Levels of the one-dimensional well e^(−(x − 2)²) + 0.5e^(−(x + 2)²), from integrals of the potential

On the whole line, H = −d²/dx² − g v(x), with v = e^(−(x − 2)²) + 0.5e^(−(x + 2)²). Write its levels as −κ², with κ₁ > κ₂ > …. Bound κ₁ for g = 0.06, 0.2, 0.48, 0.8, 1.5 and 4, using only integrals of v and its derivatives. Relative errors are in brackets.

Bounds are rounded outwards (lower ones down, upper ones up). Percentages come from the printed numbers.

The Faddeev–Zakharov trace identities say that Σκ = I₁ + m₀, Σκ³ = I₃ − 3m₂, Σκ⁵ = I₅ + 5m₄ and Σκ⁷ = I₇ − 7m₆. The I are the Korteweg–de Vries integrals below, and mₙ = −∫₀^∞ kⁿ ln|t(k)| dk/π, where t is the transmission amplitude. Since |t| ≤ 1, the mₙ are moments of a positive measure, and dropping them gives bounds that alternate in direction.

Here v′ = (4 − 2x)e^(−(x − 2)²) + (−2 − x)e^(−(2 + x)²) and v″ = 2(7 − 8x + 2x²)e^(−(x − 2)²) + (7 + 8x + 2x²)e^(−(2 + x)²). Over the whole line, and enclosed in interval arithmetic,
∫v ≈ 2.658681
∫v² ≈ 1.567063
∫v³ ≈ 1.151296
∫v⁴ ≈ 0.9416299
∫v′² ≈ 1.560336
∫vv′² ≈ 0.76714916
∫v″² ≈ 4.768460

I₁ = (1/4)∫gv ≈ 0.6646702g
I₃ = (3/16)∫g²v² ≈ 0.2938243g²
I₅ = (5/32)∫(g³v³ − g²v′²/2) ≈ 0.1798900g³ − 0.1219013g²
I₇ = (35/256)∫(g⁴v⁴ − 2g³vv′² + g²v″²/5) ≈ 0.1287385g⁴ − 0.2097673g³ + 0.1303876g²

For g ≤ 0.48 there is exactly one level: I₁ > 0 requires one, a wall at x = 0.6 removes at most one, and a validated node count finds none on either side of it. So κ₁ lies above I₁ and I₅^(1/5) (if I₅ > 0), and below I₃^(1/3) and I₇^(1/7). Cauchy–Schwarz does better: m₂² ≤ m₀m₄ raises the lower bound, and m₄² ≤ m₂m₆ lowers the upper one. Errors are measured from the middle of the node count's interval.
- g = 0.06: the four integrals are about 0.0398802, 0.00105777, −0.000399988 and 0.000425754. So κ₁ is above 0.0398 (42%), and below 0.1019 (48%) and 0.330 (378%). Cauchy–Schwarz leaves 0.0412 (40%) to 0.0902 (31%), and node counting gives 0.06905 < κ₁ < 0.06906.
- g = 0.2: the four integrals are about 0.132934, 0.0117530, −0.00343693 and 0.00374335. So κ₁ is above 0.132 (30%), and below 0.228 (22%) and 0.451 (141%). Cauchy–Schwarz leaves 0.144 (23%) to 0.205 (9.5%), and node counting gives 0.1872 < κ₁ < 0.1873.
- g = 0.48: the four integrals are about 0.319042, 0.0676971, −0.00819166 and 0.0136767. So κ₁ is above 0.319 (11%), and below 0.408 (14%) and 0.542 (51%). Cauchy–Schwarz leaves 0.347 (3.5%) to 0.374 (4.0%), and node counting gives 0.3594 < κ₁ < 0.3595.

With any number of levels, κ₁³ ≤ I₃, κ₁⁷ ≤ I₇ and κ₁² ≥ I₅/I₃. If κ₁³ has to exceed I₃/2, then κ₁⁵ + (I₃ − κ₁³)^(5/3) ≥ I₅ is stronger.
- g = 0.8: the four integrals are about 0.531736, 0.188048, 0.0140868 and 0.0287785. So κ₁ is below 0.573 (11%) and 0.603 (16%), and above 0.273 (47%). Node counting gives 0.5176 < κ₁ < 0.5177, and numerically κ ≈ 0.5177 and 0.1815, whose cubes make up 77% of I₃.
- g = 1.5: the four integrals are about 0.997005, 0.661105, 0.332851 and 0.237146. So κ₁ is below 0.872 (8.4%) and 0.8142 (1.2%), and above 0.709 (12%) and 0.756 (6.0%). As I₁ exceeds the best upper bound, there are at least two levels. Node counting gives 0.80450 < κ₁ < 0.80451, and numerically κ ≈ 0.8045 and 0.4454, whose cubes make up 92% of I₃.
- g = 4: the four integrals are about 2.65868, 4.70119, 9.56254 and 21.6182. So κ₁ is below 1.68 (9.0%) and 1.5513 (0.63%), and above 1.42 (7.9%) and 1.528 (0.88%). As I₁ exceeds the best upper bound, there are at least two levels. Node counting gives 1.54152 < κ₁ < 1.54153, and numerically κ ≈ 1.542, 0.9791 and 0.3472, whose cubes make up 99% of I₃.